The monomer–dimer gas on the trilayer square lattice with two types of bond

The infinite trilayer square lattice has sites A, B and C in each cell (r₁,r₂). With a bare letter meaning cell 0, the bonds of type 1 are the translates of A–A(1,0), A–A(0,1), A–B, B–C, C–C(1,0) and C–C(0,1); those of type 2 are the translates of B–B(1,0) and B–B(0,1). Dimers cover bonds, no two sharing a site, with activity 2z on type 1 and z on type 2, where z = 1/2. Bound the pressure p = lim (ln Z)/N per site.

Bounds are rounded outwards (lower ones down, upper ones up). Gaps and percentages come from the printed numbers.

By Heilmann–Lieb the matching polynomial's roots are real, with squares x ≤ 4×8 = 32, as a path continues along bonds of total weight at most 8. So p is the mean of g(x) = ½ ln(1 + (1/2)x), whose derivatives alternate in sign. By Godsil, ⟨xᵏ⟩ counts closed walks of length 2k on the tree of self-avoiding paths, each outward step weighted by its activity over z.

From A or C, the paths of 1, 2, … steps weigh 10, 76, 568, 4072, 29608, and the closed walks of 2, 4, … steps 10, 10² + 4×2×8 + 2×6 = 176, 10³ + 2×10×76 + 4×2×8² + 2×6² + 568 = 3672, then 83248 and 1982856.
From B, the paths of 1, 2, … steps weigh 8, 60, 468, 3444, 25196, and the closed walks of 2, 4, … steps 8, 8² + 2×2×8 + 4×7 = 124, 8³ + 2×8×60 + 2×2×8² + 4×7² + 468 = 2392, then 51524 and 1185336.
With seven rings of 4 bonds per cell, of total weight 65, the mean first departs from that on the tree of all non-reversing paths at k = 4: 218540/3 − 8×65/3 = 218020/3.

For k = 0, 1, …, the moments mₖ = ⟨xᵏ⟩ begin 1, 28/3, 476/3, 9736/3, 218020/3, 1717016, 126077936/3, 3163988912/3. The means of (32 − x)xᵏ begin 68/3, 140, 1832, 93532/3, 1825592/3, 38755600/3.

A Gauss, Radau or Lobatto rule replaces the spectrum by a few weighted nodes with the same moments up to order K, fixing none, one or both ends of x's range as nodes. The others are the roots of a polynomial that is orthogonal under the weight which vanishes at those ends. The rule integrates a Hermite interpolant of g, whose remainder has one sign, so rules with a node at 0 give lower bounds and the others upper bounds.
K = 1: Lobatto gives (17/24) g(0) + (7/24) g(32), so p ≥ 0.413.
   Gauss gives g(28/3), so p ≤ 0.868.
K = 2: Radau gives (23/51) g(0) + (28/51) g(17), so p ≥ 0.618.
   Radau gives 0.8778 g(105/17) + (161/1317) g(32) ≈ 0.6180 + 0.1732, so p ≤ 0.792.
K = 3: Lobatto gives 0.3740 g(0) + 0.56564 g(458/35) + 0.06036 g(32) ≈ 0 + 0.57147 + 0.08551, so p ≥ 0.656.
   Gauss, from the roots of 161x² − 3970x + 11508, gives 0.6669 g(3.355) + 0.3331 g(21.30) ≈ 0.3284 + 0.4089, so p ≤ 0.738.
K = 4: Radau, from the roots of 2877x² − 91889x + 561739, gives 0.2859 g(0) + 0.4910 g(8.238) + 0.22314 g(23.701) ≈ 0 + 0.4009 + 0.2849, so p ≥ 0.685.
   Radau, from the roots of 12333x² − 253241x + 567339, gives 0.58925 g(2.559) + 0.37922 g(17.97) + 0.031534 g(32) ≈ 0.243 + 0.436 + 0.045, so p ≤ 0.724.
K = 5: Lobatto, from the roots of 567339x² − 15793548x + 80326163, gives 0.2525 g(0) + 0.46074 g(6.697) + 0.26973 g(21.14) + 0.017041 g(32) ≈ 0 + 0.3386 + 0.3302 + 0.0241, so p ≥ 0.692.
   Gauss, from the roots of 481777x³ − 18955304x² + 182042589x − 255016220, gives 0.47902 g(1.6833) + 0.36179 g(12.496) + 0.1592 g(25.17) ≈ 0.1463 + 0.3583 + 0.2077, so p ≤ 0.713.

Gaps are relative to the last row's midpoint, p ≈ 0.704, and some odd K are skipped.
K | p ≥ | p ≤ | gap/p
6 | 0.6992 | 0.7091 | 1.4%
7 | 0.7009 | 0.7062 | 0.75%
8 | 0.7025 | 0.7053 | 0.40%
10 | 0.70346 | 0.70427 | 0.12%
12 | 0.70372 | 0.70397 | 0.036%
These rules and 12 exact moments took 3 s. The Mayer series begins 7/3 − 119/12 + 1217/18 − 54505/96 ≈ −507.7, with growing terms. At K = 8, knowing only x ≤ 64 gives p ≤ 0.7058, and having no ceiling p ≤ 0.7062, which multiply the gap by 1.2 and 1.3.

The covered share of the sites is ρ = ⟨zx/(1 + zx)⟩. Its derivatives in x alternate too, and the rules without the top node are Padé approximants. These are the first few.
ρ ≤ 28z/(3 + 28z) ≤ 0.8236
ρ ≥ 28z/(3 + 51z) ≥ 0.4912
ρ ≤ (4508z + 34524z²)/(483 + 11910z + 34524z²) ≤ 0.7224
ρ ≥ (80556z + 1203440z²)/(8631 + 275667z + 1685217z²) ≥ 0.6008
K = 12 gives 0.6509 ≤ ρ ≤ 0.6526. The Bethe approximation, which ignores rings, gives p ≈ 0.70281, and that lies 0.13% of p below the lower bound.